Ten impenetrable particles of unequal masses

Point particles of masses 4, 4, 4, 3, 3, 6, 6, 4, 6 and 4 keep that order in a hard box of length 1. H = −Σ(1/mᵢ)∂ᵢ², and ψ vanishes at every contact, so this is a billiard in a 10-simplex. Bound its ground energy E, in units of π².

Bounds are rounded outwards (lower ones down, upper ones up). Percentages come from the printed bounds.

Equal masses m are free fermions with E = 385/m, and adding mass lowers E, so 385/6 ≤ E ≤ 385/3.

Let s₀, …, s₁₀ be the gaps. Their product φ is positive, and its local energy Hφ/φ, whose minimum is a lower bound (Barta), is 1/(2s₀s₁) + 1/(2s₁s₂) + 1/(2s₂s₃) + 2/(3s₃s₄) + 2/(3s₄s₅) + 1/(3s₅s₆) + 1/(3s₆s₇) + 1/(2s₇s₈) + 1/(3s₈s₉) + 1/(2s₉s₁₀). Apply AM–GM with the weights (8, 5, 6, 6, 7, 5, 5, 6, 4, 8)/60. The resulting monomial is least at s = (8, 13, 11, 12, 13, 12, 10, 11, 10, 12, 8)/120, so π²E ≥ 8×60³/(8¹⁶·10²⁰·11²²·12³⁶·13²⁶·18⁶·20⁵·21⁷·24¹⁶·30¹⁰·32¹⁶)^(1/60), or E ≥ 56.65.

Dropping the kinetic energy of every (k + 1)-th particle turns it into a wall that may stand anywhere. A block between walls costs e/length², and by Hölder the blocks together cost at least (Σ∛e)³. Unequal blocks are triangles and tetrahedra, certified by finite elements. Their e and all cube roots are rounded down.

k | frozen particles | blocks' masses and e | cost
1 | 1, 3, 5, 7, 9 | (4) 1/4; (3) 1/3; (6) 1/6; (4) 1/4; (4) 1/4 | (0.629 + 0.693 + 0.550 + 0.629 + 0.629)³ ≥ 30.66
1 | 2, 4, 6, 8, 10 | (4) 1/4; (4) 1/4; (3) 1/3; (6) 1/6; (6) 1/6 | (0.629 + 0.629 + 0.693 + 0.550 + 0.550)³ ≥ 28.40
2 | 1, 4, 7, 10 | (4, 4) 5/4; (3, 6) 1.214; (4, 6) 1.031 | (1.077 + 1.066 + 1.010)³ ≥ 31.34
2 | 2, 5, 8 | (4) 1/4; (4, 3) 1.450; (6, 6) 5/6; (6, 4) 1.031 | (0.629 + 1.131 + 0.941 + 1.010)³ ≥ 51.10
2 | 3, 6, 9 | (4, 4) 5/4; (3, 3) 5/3; (6, 4) 1.031; (4) 1/4 | (1.077 + 1.185 + 1.010 + 0.629)³ ≥ 59.36
3 | 1, 5, 9 | (4, 4, 3) 3.888; (6, 6, 4) 2.713; (4) 1/4 | (1.572 + 1.394 + 0.629)³ ≥ 46.46
3 | 2, 6, 10 | (4) 1/4; (4, 3, 3) 4.237; (6, 4, 6) 2.662 | (0.629 + 1.618 + 1.385)³ ≥ 47.91
3 | 3, 7 | (4, 4) 5/4; (3, 3, 6) 3.752; (4, 6, 4) 3.132 | (1.077 + 1.553 + 1.463)³ ≥ 68.56
3 | 4, 8 | (4, 4, 4) 7/2; (3, 6, 6) 3.054; (6, 4) 1.031 | (1.518 + 1.450 + 1.010)³ ≥ 62.94

Each particle moves in k of its k + 1 rows, so E ≥ 30.66 + 28.40 ≥ 59.06, E ≥ (31.34 + 51.10 + 59.36)/2 ≥ 70.90 and E ≥ (46.46 + 47.91 + 68.56 + 62.94)/3 ≥ 75.29. From above, try Πsᵃ, with a power a for each gap.

gap | adjacent Σ1/m | a | Σ(1/m)/(2a − 1) | mean s
s₀ | 1/4 | 5/4 | 1/6 | 3.5/43 = 0.081
s₁ | 1/4 + 1/4 = 1/2 | 3/2 | 1/4 | 4/43 = 0.093
s₂ | 1/4 + 1/4 = 1/2 | 3/2 | 1/4 | 4/43 = 0.093
s₃ | 1/4 + 1/3 = 7/12 | 3/2 | 7/24 | 4/43 = 0.093
s₄ | 1/3 + 1/3 = 2/3 | 7/4 | 4/15 | 4.5/43 = 0.105
s₅ | 1/3 + 1/6 = 1/2 | 3/2 | 1/4 | 4/43 = 0.093
s₆ | 1/6 + 1/6 = 1/3 | 5/4 | 2/9 | 3.5/43 = 0.081
s₇ | 1/6 + 1/4 = 5/12 | 3/2 | 5/24 | 4/43 = 0.093
s₈ | 1/4 + 1/6 = 5/12 | 3/2 | 5/24 | 4/43 = 0.093
s₉ | 1/6 + 1/4 = 5/12 | 3/2 | 5/24 | 4/43 = 0.093
s₁₀ | 1/4 | 5/4 | 1/6 | 3.5/43 = 0.081

With Σ(2a + 1) = 43 and the fourth column's sum, Dirichlet's integral gives π²E ≤ 42×41×(112/45)/4. A polynomial factor improves on it:

degree | terms | E ≤ | excess over 75.29 | time
0 | 1 | 108.6 | 44% | 8 ms
1 | 11 | 107.7 | 43% | 9 ms
2 | 66 | 100.2 | 33% | 20 ms
3 | 286 | 98.04 | 30% | 0.2 s

So 75.29 ≤ E ≤ 98.04, where the lower bound is that of k = 3. The last trial state has the mean gaps (0.076, 0.095, 0.097, 0.101, 0.107, 0.096, 0.084, 0.090, 0.090, 0.089, 0.075).